Exactly solvable pieces for the SU(3) Heisenberg model on the J₁–J₂ body-centred cubic lattice, J = (1, 1/2)

SU(3) spins, each with three colours, sit on the infinite J₁–J₂ body-centred cubic lattice. Its 3D cell has one site (A), and A(1,0,0) is A shifted by (1,0,0) cells. Each cell's seven bonds form two symmetry classes:
class 1, J₁ = 1: A–A(1,0,0), A–A(0,1,0), A–A(0,0,1), A–A(1,1,1) (first neighbours, making a connected net)
class 2, J₂ = 1/2: A–A(1,1,0), A–A(1,0,1), A–A(0,1,1) (second neighbours, making separate nets)
H = Σ J Pᵢⱼ counts each bond once, and Pᵢⱼ swaps two sites' colours. Bound the ground-state energy per site, e.

Decimal bounds are rounded outwards (lower ones down, upper ones up). Gaps and percentages come from the printed numbers.

Let pₖ be the mean of ⟨P⟩ over class k. The classes have 4 and 3 bonds per site, so e = 4p₁ + (3/2)p₂. An operator inequality on a small piece, averaged over its symmetry copies, constrains p₁ and p₂ in any state. Minimizing e under such constraints gives a lower bound. A piece's sites are numbered as listed. The sum C of all swaps within a set equals Σ (column − row) over the boxes of its Young diagram, which has at most three rows, and subsets' diagrams combine by the Littlewood–Richardson rule. Diagrams are given by row lengths, in the order of the C terms.

Single bonds allow −1 ≤ p₁, p₂ ≤ 1, so e ≥ −11/2, with the optimum p = (−1, −1).

Stars.
(a) On the eight-arm star {A, A(1,0,0), A(−1,0,0), A(0,1,0), A(0,−1,0), A(0,0,1), A(0,0,−1), A(1,1,1), A(−1,−1,−1)}, P₁₂+P₁₃+P₁₄+P₁₅+P₁₆+P₁₇+P₁₈+P₁₉ = C(1…9) − C(2…9) has minimum −2, at [4,4,1] [4,4] (C = 6, 8), [5,3,1] [5,3] (C = 8, 10), [6,2,1] [6,2] (C = 12, 14) and others, and next −1. Its eight bonds of class 1 give 8p₁ ≥ −2, which the last optimum's −8 violates.
(b) On the 14-arm star {A, A(1,0,0), A(−1,0,0), A(0,1,0), A(0,−1,0), A(0,0,1), A(0,0,−1), A(1,1,0), A(−1,−1,0), A(1,0,1), A(−1,0,−1), A(0,1,1), A(0,−1,−1), A(1,1,1), A(−1,−1,−1)}, the sum of the 14 swaps = C(1…15) − C(2…15) has minimum −2, at [7,7,1] [7,7] (C = 33, 35), [8,6,1] [8,6] (C = 35, 37), [9,5,1] [9,5] (C = 39, 41) and others, and next −1. Its eight class-1 and six class-2 bonds give 8p₁ + 6p₂ ≥ −2, which the last optimum's −14 violates.
By (a) and (b), e = (1/4)(8p₁) + (1/4)(8p₁ + 6p₂) ≥ −1/2 − 1/2 = −1, now at p = (−1/4, 0).

Simplices.
(c) On the tetrahedron {A, A(1,0,0), A(0,0,−1), A(0,−1,−1)}, P₁₂+P₁₃+P₁₄+P₂₃+P₂₄+P₃₄ = C(1…4) has minimum −2, at [2,1,1], and next 0, at [2,2]. Its bonds 1–2, 1–3, 2–4, 3–4 (class 1) and 1–4, 2–3 (class 2) give 4p₁ + 2p₂ ≥ −2, which the last optimum's −1 satisfies.
They gain nothing, as p = (−1/4, 0) still satisfies the one inequality kept for these pieces.

Complete multipartite pieces.
(d) On the complete multipartite graph of 1 + 1 + 4 sites {A, A(1,1,0), A(1,0,0), A(0,1,0), A(0,0,−1), A(1,1,1)}, P₁₂+P₁₃+P₁₄+P₁₅+P₁₆+P₂₃+P₂₄+P₂₅+P₂₆ = C(1…6) − C(3…6) has minimum −3, at [2³] [2,2] (C = −3, 0) and [4,1,1] [4] (C = 3, 6), and next −2, at [3,2,1] [3,1] (C = 0, 2). Its bonds 1–3, 1–4, 1–5, 1–6, 2–3, 2–4, 2–5, 2–6 (class 1) and 1–2 (class 2) give 8p₁ + p₂ ≥ −3, which the last optimum's −2 satisfies.
They gain nothing, as p = (−1/4, 0) still satisfies all 9 inequalities kept for these pieces. The others aren't listed here.

Pieces with weighted inner bonds gain nothing, as p = (−1/4, 0) still satisfies all 61 inequalities kept for these pieces, which aren't listed here.

Trial states give upper bounds.
A group of n sites, antisymmetrized in n colours, has P = −1 inside. Between groups of n and m sites with s colours in common, ⟨P⟩ = s/(nm).
Colour {A, A(0,0,−1)} with 1,2, {A(0,0,1), A(−1,−1,0)} with 2,3 and {A(0,0,2), A(0,0,3)} with 1,3, and repeat by (2,1,0), (1,−1,0) and (0,1,2). Then p₁ = (3 × (−1) + 20 × 1/4 + 1/2)/24 = 5/48 and p₂ = (14 × 1/4 + 4 × 1/2)/18 = 11/36, so e ≤ 7/8 = 0.875.
Colour {A, A(0,−1,0), A(0,0,1)} with 1,2,3, and repeat by (1,1,2), (1,0,0) and (0,1,−1). Then p₁ = (2 × (−1) + 10 × 1/3)/12 = 1/9 and p₂ = (−1 + 8 × 1/3)/9 = 5/27, so e ≤ 13/18 < 0.7223.
Random colours have e = 11/6, and the second state gains 10/9 on that.

Each row keeps the pieces above it, except in the last column. Gaps run from the exact fractions above to the 13/18 of the second state, relative to that gain.
pieces added | inequalities kept for these pieces (the strongest for each left side) | e ≥ | gap | e ≥ from these and single bonds
single bonds | 4 | −5.5000 | 560% | −5.5000
stars | 6 | −1.0000 | 155% | −1.0000
simplices | 1 | −1.0000 | 155% | −2.5000
complete multipartite pieces | 9 | −1.0000 | 155% | −1.5732
pieces with weighted inner bonds | 61 | −1.0000 | 155% | −1.4000
The last column also rests on:
  7p₁ + 6p₂ ≥ −3, from equal weights on the complete multipartite graph of 1 + 1 + 6 sites {A, A(1,0,0), A(0,−1,0), A(0,0,−1), A(1,1,0), A(1,0,1), A(0,−1,−1), A(1,1,1)}
  16p₁ + 8p₂ ≥ −6, from weights 4 (1–2), 2 (1–3, 1–4, 1–5, 1–6, 2–3, 2–4, 2–5, 2–6) and 1 (3–5, 3–6, 4–5, 4–6) on the 6-site piece {A, A(1,1,0), A(1,0,0), A(0,1,0), A(0,0,−1), A(1,1,1)}
  32p₁ + 11p₂ ≥ −11, from weights 7 (1–2), 4 (1–3, 1–4, 1–5, 1–6, 2–3, 2–4, 2–5, 2–6) and 1 (3–5, 3–6, 4–5, 4–6) on the 6-site piece {A, A(1,1,0), A(1,0,0), A(0,1,0), A(0,0,−1), A(1,1,1)}
  for simplices, e = p₁ + (3/4)(4p₁ + 2p₂) ≥ −1 − 3/2 = −5/2
  for complete multipartite pieces, e = (27/82)(8p₁ + p₂) + (8/41)(7p₁ + 6p₂) ≥ −81/82 − 24/41 = −129/82
  for pieces with weighted inner bonds, e = (1/20)(16p₁ + 8p₂) + (1/10)(32p₁ + 11p₂) ≥ −3/10 − 11/10 = −7/5
Of the inequalities kept in all rows together, 70 aren't printed above, as no bound in the table needs them.

So −1.0000 ≤ e ≤ 0.7223. The second state leaves slack 26/9 in (a) and 4 in (b). Multiplied by 1/4 and 1/4, that is 42% and 58% of the gap of 31/18. With e ≤ 13/18, single bonds and the lettered inequalities force −0.250 ≤ p₁ ≤ 0.556.

Varying J₂ alone also uses:
  6p₂ ≥ −2, from equal weights on the six-arm star {A, A(1,1,0), A(−1,−1,0), A(1,0,1), A(−1,0,−1), A(0,1,1), A(0,−1,−1)}
The bound is then a broken line:
J₂ | optimal p | e ≥
0 to 1 | (−1/4, 0) | −1
1 to 2 | (0, −1/3) | −J₂